Rydberg blockade on a king's graph, at detuning Δ = 1

12 atoms sit on a square grid of spacing 1:
  1  2  3  4
  5  6  7  8
  9 10 11 12
A radius of 1.6 blockades 29 pairs. No such pair may be doubly excited. In units of half the Rabi frequency, H = −Σ σˣᵢ − Δk on the allowed configurations, where k counts excited atoms and Δ = 1. Bound the lowest energy E₀.

Bounds, including those on Hψ/ψ, ⟨k⟩ and the cliques' levels, are rounded outwards (lower ones down, upper ones up). Widths come from the printed bounds.

Keeping the blockade only inside the cliques {1,2,5,6}, {3,4,7,8}, {9,10}, {11,12} enlarges the space, which can only lower the energy. Each clique is then a superatom whose drive grows as √size, with lowest level −(1 + √(1 + 4×4))/2 > −2.562 and −(1 + √(1 + 4×2))/2 = −2, so E₀ ≥ −2×2.562 − 2×2 = −9.124.

Off-diagonal elements are ≤ 0, so E₀ ≥ min Hψ/ψ for any ψ > 0 (Barta). The N(k) configurations with k excitations leave at most F(k) atoms free to be excited. Take ψ = 0.77ᵏ. Then Hψ/ψ (last column) is lowest for an excited set that leaves the most free:
k | N | such a set | its free atoms | F | −k/0.77 − k − 0.77F ≥
0 | 1 | {} | {1…12} | 12 | −9.24
1 | 12 | {1} | {3,4,7…12} | 8 | −8.46
2 | 37 | {1,9} | {3,4,7,8,11,12} | 6 | −9.22
3 | 34 | {1,3,9} | {11,12} | 2 | −8.44
4 | 9 | {1,3,9,11} | {} | 0 | −9.2
So this ψ gives E₀ ≥ −9.24. From above, ψ = 0.9ᵏ weights the rows by N×0.81ᵏ ≈ 1, 9.72, 24.3, 18.1, 3.87. The unrounded weights give ⟨k⟩ ≥ 2.247, so E₀ ≤ −(1 + 2/0.9)⟨k⟩ ≤ −7.24.

Now let ψ be any function of k. Barta gives E₀ ≥ −8.82 if every ratio r(k) = ψ(k+1)/ψ(k) has F(k)r(k) ≤ 8.82 − k − k/r(k−1). Rounding each down:
  r(0) = 8.82/12 → 0.735
  r(1) = (8.82 − 1 − 1/0.735)/8 → 0.807
  r(2) = (8.82 − 2 − 2/0.807)/6 → 0.723
  r(3) = (8.82 − 3 − 3/0.723)/2 → 0.835
and finally 8.82 − 4 − 4/0.835 ≈ 0.030 ≥ 0. This is a tridiagonal eigenproblem with squared off-diagonals (k+1)F(k) = 12, 16, 18, 8. Rayleigh's upper bound replaces F(k) by its mean (k+1)N(k+1)/N(k), giving 12, 2²×37/12 ≈ 12.3, 3²×34/37 ≈ 8.27, 4²×9/34 ≈ 4.24.

Or each excited atom brings its own factor:
atoms | neighbours | factor | true occupation ≈
1, 4, 9, 12 | 1: {2,5,6} | 0.9 | 0.44
2, 3, 10, 11 | 2: {1,3,5,6,7} | 0.9 | 0.17
5, 8 | 5: {1,2,6,9,10} | 0.31 | 0.02
6, 7 | 6: {1,2,3,5,7,9,10,11} | 0.31 | 0.01
Of the 93 configurations, none is worse than the first of these three:
  {5,7} excited, none free: −2 − 2/0.31 ≥ −8.452
  {5,8} excited, none free: −2 − 2/0.31 ≥ −8.452
  {2,8,10} excited, none free: −3 − 2/0.9 − 1/0.31 ≥ −8.449
So E₀ ≥ −8.452, against −9.24 with one factor.

Barta's and Rayleigh's bounds, each optimized separately, with parameters counted after symmetry and widths relative to the 3.7905 that driving provably gains below −4:
  ψ(k), from the two tridiagonal eigenvalues (4 parameters): [−8.8143, −7.3308], 39%
  a factor per excited atom (4 parameters): [−8.4434, −7.7586], 18%
  × a function of k (7 parameters): [−8.1808, −7.7656], 11%
  × a factor per free atom (10 parameters): [−7.8897, −7.7882], 2.7%
  × pair factors at distance 2 in the blockade graph (17 parameters): [−7.8392, −7.7896], 1.3%
  eigenvector (all 93 configurations): [−7.7906, −7.7905]

Elsewhere ψ(k) gives [−2.52, −2.35] at Δ = −4, [−6.64, −5.48] at Δ = 0, [−11.50, −10.03] at Δ = 2 and [−80.41, −80.21] at Δ = 20. For large Δ the ends approach −4Δ − 8/Δ and −4Δ − 4.24/Δ.